Density-matrix bounds for HPO as the P–H bond stretches, (10e, 8o)

The model geometry is Cs, with these bond lengths in Å: P–O 1.50; P–H 1.48. Angle: H–P–O 105°. From there P–H is set to r = 1.3, 1.48, 1.8, 2.1, 2.5 and 3 Å, the pieces moving rigidly. At each point H is the Coulomb Hamiltonian of 10 electrons in the 8 natural orbitals of a ¹A′ CASSCF/cc-pVDZ solution, with 7 inner orbitals (6 a′, 1 a″) kept full. This finite model is defined by its integrals in double precision, and its lower bounds say nothing about the continuum.

Orbitals at 1.48 Å (Cs labels; main atomic weights; outer means beyond the valence shells):
1 (a′): mainly s; O 2s 63%, P 3s 27%
2 (a′): mixed; P 3s 44%, O 2s 23%, P 3p 22%
3 (a′): O 2p
4 (a′): σ(P–O); O 2p 70%, P 3p 24%
5 (a″): π(P–O); O 2p 68%, P 3p 31%
6 (a″): π*(P–O); P 3p 61%, O 2p 30%
7 (a′): σ*(P–O); P 3p 43%, O 2p 18%, non-valence 18%
8 (a′): partly outer O p

E(r) is H's lowest singlet eigenvalue, in millihartree (mEh) from −416.136 hartree. The correlation energy will mean its depth below the restricted Hartree–Fock solution of H that is reached from Φ, the closed-shell determinant of these orbitals with most weight in that state. How do the lower bounds hold up along this path, and do MP2 or coupled cluster fall below them?

Energy bounds are rounded outwards (lower ones down, upper ones up), and MP2, CCSD and CCSD(T) energies towards E. The bounds' gaps, and the percentages that follow, come from the printed numbers.

⟨H⟩ is linear in the one- and two-electron density matrices (the moments), so its minimum under conditions that every state obeys is a lower bound, here certified in interval arithmetic. The minimizing moments are called the optimum. With annihilators a, occupations n = a†a and their total N, ⟨B†B⟩ ≥ 0 for any linear combination B of monomials aa (D), a†a† (Q) or a†a (G). For aaa (T1) or a†aa (T2), the three-electron terms cancel in ⟨B†B + BB†⟩ ≥ 0. The moments are spin-invariant, and obey the sum rules ⟨X(N − 10)⟩ = ⟨XS_z⟩ = 0 for X = 1 or a†a.

Full CI gives the trial state Ψ (¹A′), which is numerically exact, so the gaps below are the lower bounds' own slack.
r | natural occupations | weight of Φ | correlation energy | E ≤
1.3 Å | 2.00 2.00 1.98 1.97 1.94 0.07 0.03 0.02 | 0.94 | 123 | −113.493
1.48 Å | 2.00 2.00 1.98 1.97 1.94 0.07 0.03 0.02 | 0.94 | 124 | −124.741
1.8 Å | 2.00 2.00 1.97 1.97 1.94 0.07 0.03 0.03 | 0.94 | 127 | −101.753
2.1 Å | 2.00 2.00 1.97 1.97 1.94 0.07 0.03 0.03 | 0.94 | 131 | −68.232
2.5 Å | 2.00 2.00 1.97 1.96 1.94 0.07 0.04 0.03 | 0.93 | 136 | −25.636
3 Å | 2.00 2.00 1.97 1.96 1.94 0.07 0.05 0.03 | 0.93 | 139 | 18.518

Lower bounds, with each gap as a share of the correlation energy:
r | DQ | DQG | DQG+T1 | DQG+T1+T2
1.3 Å | −705 (481%) | −120.26 (5.5%) | −118.17 (3.8%) | −113.975 (0.39%)
1.48 Å | −729 (487%) | −131.61 (5.5%) | −129.50 (3.8%) | −125.245 (0.41%)
1.8 Å | −737 (500%) | −108.89 (5.6%) | −106.72 (3.9%) | −102.315 (0.44%)
2.1 Å | −733 (507%) | −75.65 (5.7%) | −73.42 (4.0%) | −68.863 (0.48%)
2.5 Å | −722 (512%) | −33.31 (5.6%) | −31.10 (4.0%) | −26.351 (0.53%)
3 Å | −701 (518%) | 10.65 (5.7%) | 12.80 (4.1%) | 17.727 (0.57%)
mean seconds | 0.3 | 0.5 | 0.9 | 6.8

Next is the DQG optimum, uncertified. An eigenvalue is the least value of a condition's mean square over B with coefficients of norm 1 (– if above −10⁻⁵).
r | DQG gap | largest difference from Ψ's occupations | T1 eigenvalue | T2 eigenvalue | gap closed by T1
1.3 Å | 6.767 | 0.011 | −0.0029 | −0.0048 | 31%
1.48 Å | 6.869 | 0.011 | −0.0030 | −0.0048 | 31%
1.8 Å | 7.137 | 0.012 | −0.0032 | −0.0049 | 30%
2.1 Å | 7.418 | 0.012 | −0.0032 | −0.0049 | 30%
2.5 Å | 7.674 | 0.012 | −0.0031 | −0.0048 | 29%
3 Å | 7.868 | 0.011 | −0.0030 | −0.0049 | 27%

At 1.48 Å, Ψ has the leading weights |22222000⟩ 0.941, |22220200⟩ 0.020, |22211110⟩ 0.011 (digits are occupations of that point's natural orbitals, in order). The DQG optimum violates T1, for example on orbitals 3 [O 2p], 4 [σ(P–O)] and 8 [partly outer O p]. For B = a₈↑a₄↑a₃↑ (braces are anticommutators), {B†, B} = n₃↑n₄↑n₈↑ + (1−n₃↑)(1−n₄↑)(1−n₈↑) = 1 − n₃↑ − n₄↑ − n₈↑ + n₃↑n₄↑ + n₃↑n₈↑ + n₄↑n₈↑ has the mean 0.0005 in Ψ, but −0.0009 in that optimum. Alone, this inequality gives E ≥ −131.47, closing 2.0% of the gap.

That optimum also violates T2, for example on orbitals 3 [O 2p], 7 [σ*(P–O)] and 8 [partly outer O p]. For B = a†₇↑a₈↑a₃↑, {B†, B} = n₃↑(1−n₇↑)n₈↑ + (1−n₃↑)n₇↑(1−n₈↑) = n₇↑ − n₃↑n₇↑ + n₃↑n₈↑ − n₇↑n₈↑ has the mean 0.0013 in Ψ, but −0.0012 in that optimum. Alone, this inequality gives E ≥ −131.49, closing 1.7% of the gap.

At 3 Å, where the DQG gap is largest in mEh, Ψ has the leading weights |22222000⟩ 0.931, |22220200⟩ 0.017, |22211110⟩ 0.015. The DQG optimum violates T2, for example on orbitals 2 [mainly s], 3 [σ(P–O)] and 7 [σ*(P–H)]. Take B₁ = a†₇↑a₃↑a₂↑ and B₂ = a†₂↓a₇↓a₂↑.
rounded mean of | Ψ | DQG
{B₁†, B₁} = n₂↑n₃↑(1−n₇↑) + (1−n₂↑)(1−n₃↑)n₇↑ = n₇↑ + n₂↑n₃↑ − n₂↑n₇↑ − n₃↑n₇↑ | 0.9632 | 0.9617
{B₂†, B₂} = n₂↑(1−n₂↓)n₇↓ + (1−n₂↑)n₂↓(1−n₇↓) | 0.0003 | −0.0002
{B₁†, B₂} = −[n₂↑ + (1−n₂↑)]a†₂↓a†₃↑a₇↓a₇↑ = −a†₂↓a†₃↑a₇↓a₇↑ | −0.0054 | −0.0262
The last column's −0.0002 for B₂ is already impossible, and the cross term makes it worse. For B = B₁ + 22B₂, ⟨B†B + BB†⟩ = 0.9617 − 484×0.0002 − 44×0.0262 = −0.2879, against 0.8708 in Ψ. Alone, this 2×2 block gives E ≥ 10.74, closing 1.1% of the gap.

That optimum also violates T1, for example on orbitals 2 [mainly s], 5 [π(P–O)] and 6 [π*(P–O)]. Take B₁ = a₅↑a₂↓a₂↑ and B₂ = a₆↓a₆↑a₅↑.
rounded mean of | Ψ | DQG
{B₁†, B₁} = n₂↑n₂↓n₅↑ + (1−n₂↑)(1−n₂↓)(1−n₅↑) = 1 − n₂↑ − n₂↓ − n₅↑ + n₂↑n₂↓ + n₂↑n₅↑ + n₂↓n₅↑ | 0.9656 | 0.9634
{B₂†, B₂} = n₅↑n₆↑n₆↓ + (1−n₅↑)(1−n₆↑)(1−n₆↓) | 0.0024 | 0.0008
{B₁†, B₂} = [n₅↑ + (1−n₅↑)]a†₂↑a†₂↓a₆↓a₆↑ = a†₂↑a†₂↓a₆↓a₆↑ | −0.0359 | −0.0440
In the last column the cross term's size exceeds the Cauchy–Schwarz limit √(0.9634×0.0008) = 0.0278. For B = B₁ + 15B₂, ⟨B†B + BB†⟩ = 0.9634 + 225×0.0008 − 30×0.0440 = −0.1766, against 0.4286 in Ψ. Alone, this 2×2 block gives E ≥ 10.68, closing 0.4% of the gap.

MP2, CCSD (iterated from the CISD amplitudes) and CCSD(T) are floating-point values for the same H, on the restricted Hartree–Fock solution that Φ relaxes to. A value below a lower bound is marked with the first rung that shows it. Unmarked values lie above E.
r | HOMO–LUMO gap (hartree) | MP2 | CCSD | CCSD(T)
1.3 Å | 0.71 | −114.44 < DQG+T1+T2 | −111.72 | −112.42
1.48 Å | 0.72 | −126.20 < DQG+T1+T2 | −122.87 | −123.64
1.8 Å | 0.74 | −104.4 < DQG+T1+T2 | −99.7 | −100.58
2.1 Å | 0.75 | −72.2 < DQG+T1+T2 | −65.8 | −66.98
2.5 Å | 0.75 | −31.2 < DQG+T1 | −22.8 | −24.28
3 Å | 0.75 | 11.6 < DQG+T1 | 21.6 | 19.97
MP2 is below this H's exact energy at 1.3 Å, 1.48 Å, 1.8 Å, 2.1 Å, 2.5 Å and 3 Å, at 3 Å by at least 17.727 − 11.6 = 6.127 mEh (4.4% of the correlation energy).

One point's lower bound and another's upper bound enclose E(3 Å) − E(1.48 Å), which the trial energies put at 143.259.
conditions | at least | at most | width over that
DQG | 10.65 − (−124.741) = 135.391 | 18.518 − (−131.61) = 150.128 | 10%
DQG+T1 | 12.80 − (−124.741) = 137.541 | 18.518 − (−129.50) = 148.018 | 7.3%
DQG+T1+T2 | 17.727 − (−124.741) = 142.468 | 18.518 − (−125.245) = 143.763 | 0.90%
DQG proves that 1.48 Å is the lowest of these points in this orbital space, whereas DQ cannot rule out 1.3 Å, 1.8 Å, 2.1 Å, 2.5 Å or 3 Å.